Rotational levels of ¹¹B⁸⁰Se up to J = 80

For the ²Σ⁺ state of ¹¹B⁸⁰Se, with electron spin ignored, let ρ = r/(1.759 Å) > 0 be the scaled bond length and z = 1 − 1/ρ. At rotational quantum number J, in cm⁻¹,

H_J = 0.5631(−d²/dρ² + J(J + 1)/ρ²) + V, V = 415600z² − 371000z³ − 784000z⁴ − 369000z⁵ + 15000000z⁶.

The constant B = 0.5631 belongs to the reduced mass 9.6763 u. V was fitted to CCSD(T)/def2-TZVPP energies from 1.54 to 2.08 Å (rms error 5 cm⁻¹ about its unrounded minimum) and made to keep a single well outside that range; the rounded numbers define H_J.

Bound the lowest eigenvalue E(J) for J ≤ 80, and the rotational constant B₀ = 0.5631⟨1/ρ²⟩ of the J = 0 state. All claims are about this model, not about experiment.

Bounds, including the coefficients of linear ones, the range of B₀'s percentage change and any figure marked "at least", are rounded outwards (lower ones down, upper ones up). Gaps and percentages come from the printed numbers.

By Sturm's theorem V ≥ 326900(z − 0.00031)² − 0.15 for all z < 1. The right side is Kratzer's potential, 326900/ρ² − 653597.3/ρ + 326697.2. Its 1/ρ² term joins the centrifugal one, leaving a Coulomb problem at any J. With g = 326900/0.5631 = 580536.317 and n = ½ + √(g + (J + ½)²),

E(J) ≥ 326900·0.99969²·(1 − g/n²) − 0.15.

At J = 0, n = 762.429503 and E ≥ 428.3; at J = 80, n = 766.670064 and E ≥ 4027.6. The curve 327000(z − 0.0004)² − 1, also under V and with its own g = 580713.905, gives a lower bound β on the next level when n is raised by 1.

Trial functions ρ^p exp(−bρ) have rational moments. For J = 0 take p = 856.7 and b = 855, so that (1713.4 − k)⟨zᵏ⁺¹⟩ = (3.4 − 2k)⟨zᵏ⟩ + k⟨zᵏ⁻¹⟩ and ⟨z⟩ = 0.00198, ⟨z²⟩ = 0.000585598, ⟨z³⟩ = 2.11×10⁻⁶, ⟨z⁴⟩ = 1.02×10⁻⁶, ⟨z⁵⟩ = 2.19×10⁻⁹ and ⟨z⁶⟩ = 2.99×10⁻⁹. The kinetic energy is 0.5631·855²/1712.4 = 240.388 and ⟨V⟩ = 243.375 − 0.784 − 0.803 − 0.001 + 0.045. The sum ε, rounded up below, is an upper bound, and with the variance σ² Temple's lower bound is ε − σ²/(β − ε).

J | Kratzer's bound | p | b | ε | σ² | β | Temple's bound
0 | 428.3 | 856.7 | 855 | 482.22 | 165 | 1281.6 | 482.01
20 | 664.0 | 856.2 | 854 | 717.81 | 167 | 1516.3 | 717.59
40 | 1346.8 | 853.6 | 850 | 1400.58 | 172 | 2196.3 | 1400.36
60 | 2471.0 | 852.9 | 847 | 2526.07 | 174 | 3316 | 2525.84
80 | 4027.6 | 849.2 | 840 | 4086.84 | 182 | 4866.2 | 4086.60

At J = 80 the gap between the bounds, relative to the rotational energy 3605, is 1.6% with Kratzer's curve (200 ms) and 0.0067% with Temple's (70 ms, given β). Mixing in the powers ρ^(p−2) to ρ^(p+2) gives [4086.769417, 4086.769476], or 1.6×10⁻⁶% (5 ms, given β, p and b), and with ρ^(p−4) to ρ^(p+4) the gap is 2.8×10⁻⁸% (7 ms). Those nine functions give 482.161423 ≤ E(0) ≤ 482.161424, 717.743137 ≤ E(20) ≤ 717.743138, 1400.518549 ≤ E(40) ≤ 1400.518550, 2526.001617 ≤ E(60) ≤ 2526.001618 and 4086.769466 ≤ E(80) ≤ 4086.769467.

H_J is linear in λ = J(J + 1), so E is a minimum of linear functions and concave in λ. It lies above the chord from λ = 0 to 6480, and below the line given by the J = 0 trial function, whose ⟨1/ρ²⟩ is 1710²/(1713.4·1712.4). For all 81 values of J at once,

482.161 + 0.556266λ ≤ E(J) ≤ 482.22 + 0.561195λ.

At J = 40 (λ = 1640) this reads 1394.43724 ≤ E ≤ 1402.5798. The chord loses 6.1 there, against 54 for Kratzer's curve.

B₀ is the slope at λ = 0, so it lies between the slopes of the chords on either side. The operator is just as well defined for the unphysical λ = ±¼. Thirteen functions give E ≥ 482.021116050 at λ = −¼, E ≤ 482.161423794 at 0 and E ≥ 482.301731442 at ¼, so 0.56123059 ≤ B₀ ≤ 0.56123098. Zero-point motion thus changes the rotational constant of ¹¹B⁸⁰Se by −0.3320% to −0.3319%. Dunham's first-order estimate, with ω = 2√(0.5631·415600) and a₁ = −371000/415600 − 2, is B + 3B²(1 + a₁)/ω = 0.56123916, too high by at least 8.1×10⁻⁶.

Concavity also makes the rigid rotor E(0) + B₀λ an upper bound. Its certified excess, beside the usual centrifugal estimate (0.5631²/415600)λ², is:

J | excess | estimate
20 | [0.13513, 0.13530] | 0.134584
40 | [2.06104, 2.06169] | 2.05203
60 | [10.2637, 10.2652] | 10.2202
80 | [32.1661, 32.1688] | 32.037

At J = 80 the estimate is too low by at least 0.12.

Gaps and ratios use the printed bounds unless stated. Intermediate decimals and uncertified values are each rounded from full precision.